When does a Dirac level dive? Critical couplings of the softened Coulomb field (1 − e^(−r))/r in two dimensions

In the continuum in two dimensions (ħ = c = 1, unit mass), the radial Dirac equations are G′ + κG/r = (1 + E − V)F and F′ − κF/r = (1 − E + V)G. Here V = −ζf, with f = (1 − e^(−r))/r. For κ = −1/2, 1/2 and −3/2, bound the ζ at which the lowest level reaches the lower continuum, E = −1. Errors are relative to that ζ.

Bounds are rounded outwards (lower ones down, upper ones up). Errors come from the printed numbers.

At E = −1, eliminating F leaves the form ∫[(G′ + κG/r)²/(ζf) + (2 − ζf)G²] dr, which is positive until the level dives. Completing the square with any y(r) gives ζ ≥ inf L, where L = (2 + y′ − 2κy/r)/((1 + y²)f). Setting the form to zero for a trial G, with averages in G², gives ζ ≤ (1 + √(1 + PK))/P, with P = ⟨f⟩ and K = ⟨(G′/G + κ/r)²/f⟩. From a simple start, and with coefficients from convex optimization, each step adds the term that does best and can be rounded and proved in interval arithmetic, with near ties going to the shorter formula. A few of the others, picked by rank, are compared with it, using unrounded and uncertified optima. The tables give L at a few radii, the lower bound's error, and the time to round and prove it. Errors are measured from the middle of a validated node count's interval.

Take κ = −1/2.
1. With y = 0.4, L = (2 + 0.4/r)/(1.16f) ≥ 3.05, tightest at r ≈ 0.57.
2. Adding e^(−0.5r) removes 96% of the error. That gain would be 99% as large with ln(1 + 0.5r) and 42% with r/(1 + r²). With y = 1.28 − 1.241e^(−0.5r), y′ + y/r = 1.28/r + 0.6205(r − 2)e^(−0.5r)/r and L ≥ 3.588, tightest at r ≈ 0.30 and 1.3.
3. Adding r/√(4 + r²) removes 73% of the error. That gain would be 73% as large with e^(−5r) and 25% with 1/(1 + r). With y = 2.7 − 2.693e^(−0.5r) − 1.21r/√(4 + r²), y′ + y/r = 2.7/r + 1.3465(r − 2)e^(−0.5r)/r − 1.21(8 + r²)/(4 + r²)^(3/2) and L ≥ 3.6059, tightest at r ≈ 0.15 and 0.90.
4. Adding r e^(−5r) removes 75% of the error. That gain would be 64% as large with r/(0.04 + r²) and 25% with r/(0.25 + r²). With y = 2.63 − 2.63e^(−0.5r) − 1.1384r/√(4 + r²) + 0.07r e^(−5r), y′ + y/r = 2.63/r + 1.315(r − 2)e^(−0.5r)/r − 1.1384(8 + r²)/(4 + r²)^(3/2) + 0.07(2 − 5r)e^(−5r) and L ≥ 3.611, tightest at r ≈ 0.29 and 0.98.
A node count gives 3.61265 < ζ < 3.61266.
step | L(0.08) | L(0.32) | L(0.72) | L(1.3) | L(3) | error | time
1 | 6.28 | 3.27 | 3.09 | 3.56 | 5.81 | 16% | 7 ms
2 | 3.812 | 3.590 | 3.602 | 3.588 | 3.892 | 0.68% | 60 ms
3 | 3.6197 | 3.6132 | 3.6076 | 3.6108 | 3.6871 | 0.19% | 90 ms
4 | 3.6188 | 3.6112 | 3.6115 | 3.6113 | 3.6742 | 0.046% | 0.2 s
G = √r e^(−1.1r) has P = 11/16 = 0.6875 and K = ⟨1.1²/f⟩ ≈ 1.87773, so ζ ≤ 3.657 (1.2%).

Take κ = 1/2.
1. With y = −0.4, L = (2 + 0.4/r)/(1.16f) ≥ 3.05, tightest at r ≈ 0.57.
2. Adding 1/√r removes 94% of the error. That gain would be 95% as large with 1/(0.2 + r). With y = 1.3 − 1.462/√r, y′ − y/r = −1.3/r + 2.193/r^(3/2) and L ≥ 4.429, tightest at r ≈ 0.32 and 1.3.
3. Adding e^(−2r) removes 65% of the error. That gain would be 92% as large with 1/(0.2 + r). With y = 1.8 − 2.104/√r + 1.11e^(−2r), y′ − y/r = −1.8/r + 3.156/r^(3/2) − 1.11(1/r + 2)e^(−2r) and L ≥ 4.489, tightest at r ≈ 0.18 and 1.1.
A node count gives 4.52143 < ζ < 4.52144.
step | L(0.1) | L(0.44) | L(0.93) | L(1.6) | L(3) | error | time
1 | 5.44 | 3.10 | 3.22 | 3.89 | 5.81 | 33% | 6 ms
2 | 5.091 | 4.461 | 4.472 | 4.460 | 5.198 | 2.0% | 60 ms
3 | 4.626 | 4.561 | 4.492 | 4.494 | 4.694 | 0.72% | 0.1 s
G = r^(3/2) e^(−1.6r) has P = 16528/27783 ≈ 0.594896 and K = ⟨(2/r − 1.6)²/f⟩ ≈ 3.17110, so ζ ≤ 4.537 (0.34%). G = r² e^(−2r) has P = 0.5904 and K = ⟨(2.5/r − 2)²/f⟩ ≈ 3.05642, so ζ ≤ 4.5303 (0.20%).

Take κ = −3/2.
1. With y = 0.5, L = (2 + 1.5/r)/(1.25f) ≥ 4.42, tightest at r ≈ 1.0.
2. Adding ln(1 + 0.5r) removes 99% of the error. That gain would be 99.6% as large with 1/(5 + r). With y = 0.046 + 1.093 ln(1 + 0.5r), y′ + 3y/r = 0.138/r + 1.093(3 ln(1 + 0.5r)/r + 1/(2 + r)) and L ≥ 4.8882, tightest at r ≈ 0.68 and 1.8.
3. Adding r e^(−2r) removes 67% of the error. That gain would be 72% as large with e^(−5r). With y = 0.001 + 1.1533 ln(1 + 0.5r) + 0.136r e^(−2r), y′ + 3y/r = 0.003/r + 1.1533(3 ln(1 + 0.5r)/r + 1/(2 + r)) + 0.272(2 − r)e^(−2r) and L ≥ 4.8926, tightest at r ≈ 0.77 and 2.6.
A node count gives 4.89474 < ζ < 4.89475.
step | L(0.3) | L(0.67) | L(1.1) | L(1.8) | L(3) | error | time
1 | 6.48 | 4.65 | 4.44 | 4.89 | 6.31 | 9.7% | 9 ms
2 | 4.9693 | 4.8889 | 4.8917 | 4.8883 | 4.9167 | 0.13% | 60 ms
3 | 4.8995 | 4.8930 | 4.8944 | 4.8959 | 4.8939 | 0.044% | 0.1 s
G = r^(3/2) e^(−1.5r) has P = 37/64 = 0.578125 and K = ⟨1.5²/f⟩ ≈ 4.13908, so ζ ≤ 4.916 (0.43%). G = r² e^(−2r) has P = 0.5904 and K = ⟨(0.5/r − 2)²/f⟩ ≈ 4.37114, so ζ ≤ 4.8989 (0.085%).

The local and trial bounds alone prove that κ = −1/2 dives before κ = 1/2, and prove that κ = 1/2 dives before κ = −3/2.